Building the Kantorovich potential of six electrons on 11 sites of a square lattice

A finite lattice model has six electrons, at most one per site. The sites are A (1,0), B (0,1), C (1,1), D (2,1), E (0,2), F (1,2), G (2,2), H (3,2), J (0,3), K (1,3), L (2,3):

    A
  B C D
  E F G H
  J K L

The Coulomb pair energy 120/r is rounded to w = 120, 85, 60, 54, 42, 40, 38 at squared distances r² = 1, 2, 4, 5, 8, 9, 10. The mean occupations are ρ = A 0.3, B 0.45, C 0.7, D 0.3, E 0.7, F 0.8, G 0.4, H 0.95, J 0.35, K 0.55, L 0.5. A plan is a mixture of configurations (lists of occupied sites) with these means, and V is the least mean repulsion of any plan. No quantum state with these occupations has less.

The pair energies are
   B   C   D   E   F   G   H   J   K   L
A 85 120  85  54  60  54  42  38  40  38
B    120  60 120  85  54  38  60  54  42
C        120  85 120  85  54  54  60  54
D             54  85 120  85  42  54  60
E                120  60  40 120  85  54
F                    120  60  85 120  85
G                        120  54  85 120
H                             38  54  85
J                                120  60
K                                    120

Given any potential u on the sites, call a configuration's repulsion minus its sum of u its net energy. If c is the lowest of the 462 net energies, averaging gives V ≥ c + Σ u_i ρ_i. Start from the Fermi–Amaldi potential, 5/6 of Σ_{j≠i} w_ij ρ_j, rounded: u = A 291, B 341, C 371, D 371, E 350, F 411, G 428, H 252, J 329, K 364, L 340. The lowest is ABDGJL, with c = 972 − 291 − 341 − 371 − 428 − 329 − 340 = −1128, so V ≥ −1128 + 2081.5 = 953.5.

If every lowest configuration has at most k electrons in a set S, but ρ(S) > k, raising u on S by δ gains δ(ρ(S) − k), until a fuller configuration ties. Each step scans many sets for an S with a large gain. It lists the configurations that are lowest, then one that ties with them soonest and its present net energy.
1. S = CHKL has ρ = 2.7 but gets 1 from ABDGJL. BCDJKL has 3 there, at 1080 − 341 − 371 − 371 − 329 − 364 − 340 = −1036, so δ = 92/2 = 46. Now u = (291, 341, 417, 371, 350, 411, 428, 298, 329, 410, 386), c = −1174, V ≥ 1031.7.
2. S = EFJK has ρ = 2.4 but gets at most 2 from ABDGJL, BCDJKL. CDEJKL has 3 there, at 1142 − 417 − 371 − 350 − 329 − 410 − 386 = −1121, so δ = 53. Now u = (291, 341, 417, 371, 403, 464, 428, 298, 382, 463, 386), c = −1280, V ≥ 1052.9.
3. S = BCEF has ρ = 2.65 but gets 2 from BCDJKL, CDEJKL. BCFHJL has 3 there, at 1040 − 341 − 417 − 464 − 298 − 382 − 386 = −1248, so δ = 32. Now u = (291, 373, 449, 371, 435, 496, 428, 298, 382, 463, 386), c = −1344, V ≥ 1073.7.
4. S = AFGH has ρ = 2.45 but gets at most 2 from BCDJKL, BCFHJL, CDEJKL. ACEGHK has 3 there, at 1038 − 291 − 449 − 435 − 428 − 298 − 463 = −1326, so δ = 18. Now u = (309, 373, 449, 371, 435, 514, 446, 316, 382, 463, 386), c = −1380, V ≥ 1081.8.
5. S = DEFGHL has ρ = 3.65 but gets 3 from ACEGHK, BCFHJL. BDFHJL has 4 there, at 970 − 373 − 371 − 514 − 316 − 382 − 386 = −1372, so δ = 8. Now u = (309, 373, 449, 379, 443, 522, 454, 324, 382, 463, 394), c = −1404, V ≥ 1087.
6. S = BCDEFG has ρ = 3.35 but gets 3 from ACEGHK, BCFHJL, BDFHJL. BCEGHK has 4 there, at 1114 − 373 − 449 − 443 − 454 − 324 − 463 = −1392, so δ = 12. Now u = (309, 385, 461, 391, 455, 534, 466, 324, 382, 463, 394), c = −1440, V ≥ 1091.2.
7. S = ABCDEFGHL has ρ = 5.1 but gets 5 from ACEGHK, BCEGHK, BCFHJL, BDFHJL. BDEFHL has 6 there, at 1073 − 385 − 391 − 455 − 534 − 324 − 394 = −1410, so δ = 30. Now u = (339, 415, 491, 421, 485, 564, 496, 354, 382, 463, 424), c = −1590, V ≥ 1094.2.
8. S = CDFGKL has ρ = 3.25 but gets 3 from ACEGHK, BCEGHK, BCFHJL, BDEFHL, BDFHJL. CEFGHK has 4 there, at 1268 − 491 − 485 − 564 − 496 − 354 − 463 = −1585, so δ = 5. Now u = (339, 415, 496, 426, 485, 569, 501, 354, 382, 468, 429), c = −1605, V ≥ 1095.45.
9. S = AEFJ has ρ = 2.15 but gets at most 2 from ACEGHK, BCEGHK, BCFHJL, BDEFHL, BDFHJL, CEFGHK, CEFHKL. ADEFHK has 3 there, at 1038 − 339 − 426 − 485 − 569 − 354 − 468 = −1603, so δ = 2. Now u = (341, 415, 496, 426, 487, 571, 501, 354, 384, 468, 429), c = −1609, V ≥ 1095.75.
10. S = EJ has ρ = 1.05 but gets 1 from ACEGHK, ADEFHK, BCFHJL, BDEFHL, BDFHJL, CEFGHK, CEFHKL. CEFHJL has 2 there, at 1114 − 496 − 487 − 571 − 354 − 384 − 429 = −1607, so δ = 2. Now u = (341, 415, 496, 426, 489, 571, 501, 354, 386, 468, 429), c = −1611, V ≥ 1095.85.
11. S = BEJK has ρ = 2.05 but gets 2 from ACEGHK, ADEFHK, BCFHJL, BDEFHL, BDFHJL, CEFGHK, CEFHJL, CEFHKL. BCEGHK has 3 there, at 1114 − 415 − 496 − 489 − 501 − 354 − 468 = −1609, so δ = 2. Now u = (341, 417, 496, 426, 491, 571, 501, 354, 388, 470, 429), c = −1615, V ≥ 1095.95.
12. S = ABEFGJKL has ρ = 4.05 but gets 4 from ACEGHK, ADEFHK, BCEGHK, BCFHJL, BDEFHK, BDEFHL, BDFHJL, CEFGHK, CEFHJL, CEFHKL. ACEGKL has 5 there, at 1114 − 341 − 496 − 491 − 501 − 470 − 429 = −1614, so δ = 1. Now u = (342, 418, 496, 426, 492, 572, 502, 354, 389, 471, 430), c = −1619, V ≥ 1096.

The lowest configurations can now be mixed into ρ, and such a plan attains the bound:
probability | configuration | repulsion | sum of u
0.25 | BCFHJL | 1040 | 2659
0.2 | CEFGHK | 1268 | 2887
0.15 | ADEFHK | 1038 | 2657
0.1 | ACEGHK | 1038 | 2657
0.1 | BDEFHL | 1073 | 2692
0.05 | ACEGKL | 1114 | 2733
0.05 | BCEGHK | 1114 | 2733
0.05 | BDFHJL | 970 | 2589
0.05 | CEFHJL | 1114 | 2733
Hence V = 0.25·1040 + 0.2·1268 + 0.15·1038 + 0.1·1038 + 0.1·1073 + 0.05·1114 + 0.05·1114 + 0.05·970 + 0.05·1114 = 1096, which is 152.92 below the mean field, Σ_{i<j} w_ij ρ_i ρ_j = 1248.92. Relative to that 152.92, the gap was 93% initially, 15% after step 3, 3.1% after step 6, 0.16% after step 9 and 0.033% after step 11.